An off-centre donor in a parabolic wire

The confinement has ω_x = 0.25 and ω_y = 0.25. In effective atomic units and without spin, H = ½p² + 0.03125(x − 3)² + 0.03125y² − 1/r. Enclose E, the lowest level with even parity under y → −y and odd parity under z → −z, in the 3D continuum.

Bounds, including intermediate ones, are rounded outwards (lower ones down, upper ones up), and each ε up to which W ≥ 0 is proved is rounded down. Gaps and percentages come from the printed numbers.

Expanded, H = H₀ − 1/r with H₀ = ½p² + 0.03125ρ² − 0.1875x + 9/32, where ρ² = x² + y². Its normal modes have Ω = 0.25 along x; Ω = 0.25 along y, and motion along z is free. So its spectrum in the sector starts at E₀ = 0.25.

Dropping the harmonic terms leaves the Coulomb level n = 2, so E ≥ −1/8. Giving 0.36p² to the attraction puts its level n = 2 at −0.125/0.72. Then H₀ − 0.36p² starts at 0.25·√0.28 ≥ 0.1322. Together, E ≥ −0.0415. From above, the trial function r e^(−λr) with nℓ, abs(m) = 2p, 0 has ⟨H⟩ = 0.5λ² − 0.5λ + 9/32 + 0.09375/λ², and λ = 0.83 gives E ≤ 0.3468.

To prove E ≥ ε, show that H − ε has no negative eigenvalue. For a share t of the kinetic energy, write H − ε = [t(p² + λ²)/2 − 1/r] + W. The bracket is diagonal in the Sturmians, which are Coulomb functions with the common exponent λ and ⟨1/r⟩ = 1. Its entries are tλn − 1, with n = radial nodes + ℓ + 1, so only the first few are negative. If W ≥ 0, then W ≥ WP(PWP)⁻¹PW for any projector P (Aronszajn), and with P on a few Sturmians that leaves a finite matrix. For one function φ, with w = ⟨s, Wφ⟩ on each Sturmian s, the determinant changes sign, so that one negative eigenvalue is lifted, if ⟨φ, Wφ⟩ + Σw²/(tλn − 1) < 0. Sturmians left out of a table have w = 0.

Take t = 0.44, λ = 0.9 and ε = 0.008. Then H₀ − 0.22p² starts at 0.25·√0.56 ≥ 0.18708. That is at least ε + tλ²/2 = 0.1862, so W ≥ 0. For the single Sturmian φ with nℓ, abs(m) = 2p, 0,
  Wφ = [1.008/r − 0.13175 + 0.03125ρ² − 0.1875x]φ.
The table has each operator's element between s and φ at λ = 1. By scaling, w is their sum with the weights −0.13175/0.9 ≈ −0.14639, 0.03125/0.9³ ≈ 0.042867 and −0.1875/0.9² ≈ −0.23148, plus 1.008 for s = φ.
s (nℓ, abs(m)) | overlap | ρ² | x | w | tλn − 1 | w²/(tλn − 1)
2p, 0 | 2 | 6 | 0 | 0.9724 | −0.208 | −4.546
3p, 0 | −1 | −9 | 0 | −0.2394 | 0.188 | 0.3049
3d, 1 | 0 | 0 | −3 | 0.6944 | 0.188 | 2.565
4p, 0 | 0 | 9√10/5 | 0 | 0.2440 | 0.584 | 0.1019
4d, 1 | 0 | 0 | √6/2 | −0.2835 | 0.584 | 0.1376
4f, 0 | 0 | −12√10/5 | 0 | −0.3253 | 0.584 | 0.1812
5p, 0 | 0 | −3√5/5 | 0 | −0.05751 | 0.98 | 0.0034
5f, 0 | 0 | 6√5/5 | 0 | 0.1150 | 0.98 | 0.01349
The last column and ⟨φ, Wφ⟩ = 0.9724 add up to −0.27 < 0. That lifts the bracket's only negative entry, so E ≥ 0.008.

A mixture φ = Σ c·s does better, at t = 0.43, λ = 0.8 and ε = 0.046. Then H₀ − 0.215p² starts at 0.25·√0.57 ≥ 0.18874. That covers ε + tλ²/2 = 0.1836. With ⟨X⟩ for ⟨s, Xφ⟩ at λ = 0.8,
  w = ⟨s, Wφ⟩ = 0.456·n·c − 0.08475⟨1⟩ + 0.03125⟨ρ²⟩ − 0.1875⟨x⟩.
s (nℓ, abs(m)) | c | ⟨1⟩ | ⟨ρ²⟩ | ⟨x⟩ | w | tλn − 1 | w²/(tλn − 1)
2p, 0 | 6 | 15.00 | 70.31 | 9.375 | 4.640 | −0.312 | −69.01
3p, 0 | 0 | −7.50000 | −105.469 | −14.0625 | −0.02356 | 0.032 | 0.017
3d, 1 | −2 | −7.5000 | −93.750 | −28.125 | 0.2434 | 0.032 | 1.851
4p, 0 | 0 | 0 | 66.704 | 8.8939 | 0.4169 | 0.376 | 0.4622
4d, 1 | 0 | 3.062 | 114.8 | 11.48 | 1.175 | 0.376 | 3.672
4f, 2 | 0 | 0 | 0 | 15.31 | −2.871 | 0.376 | 21.92
4f, 0 | 0 | 0 | −88.939 | −11.859 | −0.5558 | 0.376 | 0.8216
5p, 0 | 0 | 0 | −15.722 | −2.0963 | −0.09826 | 0.72 | 0.013
5d, 1 | 0 | 0 | −61.37 | 0 | −1.918 | 0.72 | 5.109
5f, 2 | 0 | 0 | 0 | −5.413 | 1.015 | 0.72 | 1.431
5f, 0 | 0 | 0 | 31.445 | 4.1926 | 0.1965 | 0.72 | 0.054
5g, 1 | 0 | 0 | 62.64 | 0 | 1.958 | 0.72 | 5.325
6d, 1 | 0 | 0 | 12.528 | 0 | 0.3915 | 1.064 | 0.14
6g, 1 | 0 | 0 | −19.81 | 0 | −0.6191 | 1.064 | 0.3602
Here Σ cw = 27.35 and the last column sums to −27.83. Their total is negative, so E ≥ 0.046.

Now P takes all Sturmians with n ≤ N. The upper bound is Rayleigh–Ritz's in the same shells, with its own λ, and both are checked in interval arithmetic.
N | functions | λ | t | lower | upper | gap/binding | seconds, given λ
2 | 1 | 0.95 | 0.41 | 0.006 | 0.35 | 2.2 | 0.01
3 | 3 | 0.9 | 0.36 | 0.050 | 0.173 | 0.79 | 0.01
4 | 7 | 0.8 | 0.39 | 0.067 | 0.131 | 0.41 | 0.01
6 | 22 | 1 | 0.26 | 0.083 | 0.1028 | 0.13 | 0.02
8 | 50 | 1.2 | 0.187 | 0.0907 | 0.0968 | 0.039 | 0.04
11 | 125 | 1.2 | 0.18 | 0.09379 | 0.09490 | 0.0071 | 0.06
15 | 308 | 1.5 | 0.123 | 0.094534 | 0.094621 | 5.6e-4 | 0.6
18 | 525 | 1.5 | 0.123 | 0.094586 | 0.094602 | 1.0e-4 | 2
λ and t are only roughly tuned in each row, so a row can do worse than an earlier bound. The binding energy obeys 0.155398 ≤ E₀ − E ≤ 0.155414, and relative gaps use its lower end. The earlier lower bounds fall short of the best upper one by 141% (free atom), 88% (shared kinetic energy), 56% (one-function projection) and 31% (mixture). For a host like GaAs (mass 0.067, permittivity 12.5) the energy unit is 11.7 meV, so this level lies about 1.82 meV below E₀.

Keeping only the lowest angular momenta, at N = 15 and the same λ, with t searched afresh:
max ℓ | its weight in ψ at N = 18 (uncertified) | lower | upper
1 | 0.4993 | −0.04 | 0.34
2 | 0.3408 | 0.023 | 0.163
3 | 0.0807 | 0.059 | 0.124
4 | 0.0505 | 0.074 | 0.109
5 | 0.0158 | 0.083 | 0.1009

At N = 15 and λ = 1.5, a small t leaves more Sturmians with tλn < 1, and a large t makes W ≥ 0 fail sooner:
t | 1/(tλ) | W ≥ 0 is proved up to ε = | lower
0.01 | 66.7 | 0.2374 | none found
0.03 | 22.2 | 0.2124 | none found
0.07 | 9.52 | 0.1623 | 0.09424
0.123 | 5.42 | 0.0957 | 0.094534
0.24 | 2.78 | −0.0521 | −0.053

The best Ritz function's moments (uncertified), with the first trial's in brackets, are ⟨1/r⟩ ≈ 0.233 (0.415), ⟨x²⟩ ≈ 8.34 (2.18), ⟨y²⟩ ≈ 1.83 (2.18), ⟨z²⟩ ≈ 18.8 (6.53) and ⟨x⟩ ≈ 2.51 (0).

Other levels, bounded the same way:
sector | level | lower | upper | level − E ≥ | ≤
even in y, even in z | 1 | −0.21475 | −0.21473 | −0.30936 | −0.30931
odd in y, even in z | 1 | 0.25393 | 0.25395 | 0.15932 | 0.15937
odd in y, odd in z | 1 | 0.36578 | 0.36636 | 0.27117 | 0.27178

Varying the offset, which leaves E₀ the same:
offset | binding at least | at most
0.3 | 0.22379 | 0.22381
1.8 | 0.19380 | 0.19382
3 | 0.15539 | 0.15542
3.9 | 0.13070 | 0.13111